Stability against breakup of a biexciton with hole masses 5 and 3 and electron mass 1

Four point charges move in continuous three-dimensional space, with H = Σ pᵢ²/2mᵢ + Σᵢ<ⱼ qᵢqⱼ/rᵢⱼ and ħ = 1. Particles 1 to 4 have charges +1, +1, −1, −1 and masses 5, 3, 1, 1. E is the bottom of the spectrum, at zero total momentum, with identical particles symmetric in space. Labels such as 13 name groups of particles. Is there a bound state, and by how much?

All bounds are rounded outwards (lower ones down, upper ones up), with T and the required −V rounded up. Percentages come from the printed numbers and, except the first trial function's, are rounded down.

By the HVZ theorem the continuum starts at the lowest breakup into two fragments. A trial energy proves binding only against lower bounds on those. A fragment with no attraction counts as 0, and a pair with attraction −g/r and ν = 1/mᵢ + 1/mⱼ has −g²/(2ν). Triples are bounded below by a verified local energy (Barta) or by their pairs. Upper bounds come from Gaussians or from their own breakups. Rounded outwards:
13, 14: g = 1, ν = 1.2, energy [−0.41667, −0.41666]
23, 24: g = 1, ν = 4/3, energy −0.375
123, 124: [−0.43132, −0.42895], at least 2.9% below its pair 13
134: [−0.43894, −0.43649], at least 4.7% below its pair 13
234: [−0.39500, −0.39213], at least 4.5% below its pair 23

The breakups, up to symmetry, are:
fragments | their charges | energy
13 + 24 | 0, 0 | [−0.79167, −0.79166]
134 + 2 | −1, +1 | [−0.43894, −0.43649]
123 + 4 | +1, −1 | [−0.43132, −0.42895]
234 + 1 | −1, +1 | [−0.39500, −0.39213]
12 + 34 | +2, −2 | 0
The lowest is 13 + 24.

A first trial function is exp(−Σ aᵢⱼrᵢⱼ²), with a₁₃ = a₁₄ = 0.086, a₂₃ = a₂₄ = 0.067 and the rest zero. Its kinetic energy is (3/2)Σaν ≈ (3/2)(2 × 0.086 × 1.2 + 2 × 0.067 × 4/3) ≈ 0.578. Each ⟨1/r⟩ is √(8/(πΩ)), where Ω is the pair's resistance in a network of conductances aᵢⱼ: Ω₁₂ = 13.28, Ω₁₃ = Ω₁₄ = 9.082, Ω₂₃ = Ω₂₄ = 10.73, Ω₃₄ = 13.07. The potential energy is 0.4379 − 2 × 0.5295 − 2 × 0.4872 + 0.4414 ≈ −1.154. The total, about −0.576, is 27% short of −0.79167.

Sums of such Gaussians, symmetrized and with every aᵢⱼ locally optimized as a random search adds terms, under a growing cap on their widths, give in ball arithmetic the upper bounds U. Margins are relative, and rounded down.
Gaussians | U | margin below −0.79167 | seconds
1 | −0.675 | −14.8% | 0.03
3 | −0.777 | −1.86% | 0.1
8 | −0.817 | 3.19% | 0.3
20 | −0.82877 | 4.68% | 1.2
60 | −0.83125 | 4.99% | 3.4
200 | −0.83145 | 5.02% | 15

U first passes −0.79167 with eight Gaussians. The system is bound, by at least 0.0397. A separate comparison with the clamped-nuclei curve of H₂ gives E ≥ −0.9077, so the binding energy is at most 0.117.

In the last trial state (⟨1/r⟩ is rounded so as to raise the energy, and ⟨r⟩ is uncertified):
pairs | qᵢqⱼ | ⟨1/r⟩ | ⟨r⟩ | ⟨r⟩ of the pair alone
12 | +1 | 0.39776 | 3.12 | –
13, 14 | −1 | 0.63345 | 2.51 | 1.80
23, 24 | −1 | 0.58236 | 2.65 | 2.00
34 | +1 | 0.37099 | 3.53 | –
Its potential energy is thus V ≤ −1.6628, and its kinetic energy is found to be T ≤ 0.40883/m₁ + 0.32693/m₂ + 0.32036/m₃ + 0.32036/m₄. For other masses the same state, best dilated, gives E ≤ −V²/(4T). That proves binding if it's below each breakup whose fragments don't have opposite charges, since a 1/r tail binds any that do. For example:
change | T | E ≤ | those breakups ≥ | verdict
m₁ × 0.8 | 0.85191 | −0.8113 | −0.7750 (13 + 24) | bound
m₁ × 1.25 | 0.81511 | −0.8480 | −0.8061 (13 + 24) | bound
m₂ × 0.8 | 0.85871 | −0.8049 | −0.7697 (13 + 24) | bound
m₂ × 1.25 | 0.80967 | −0.8537 | −0.8115 (13 + 24) | bound
m₃ × 0.8 | 0.91156 | −0.7582 | −0.7325 (14 + 23) | bound
m₃ × 1.25 | 0.76740 | −0.9007 | −0.8750 (13 + 24) | bound
m₃ and m₄ × 0.8 | 0.99165 | −0.6970 | −0.6607 (13 + 24) | bound
m₃ and m₄ × 1.25 | 0.70332 | −0.9828 | −0.9412 (13 + 24) | bound
At the original masses it's enough that −V ≥ 1.6227 > √(4 × 0.83147 × 0.79167). The repulsions add up to at most 0.7688 and can only raise thresholds, so they could all be 5.2% stronger.

Suppose that only one level of the trial state's symmetry lay below ρ = −0.79167, which isn't proved. With the state's variance of 0.0128 and ρ − U ≥ 0.0397, Temple's inequality would give E ≥ −0.8314512 − 0.0128/0.0397 ≥ −1.154, no better than −0.9077. A further calculation, which weights the residual by the inverse kinetic energy (Lehmann and Goerisch), would give −0.831803. Without the hypothesis, this shows only that some level lies between that value and ρ.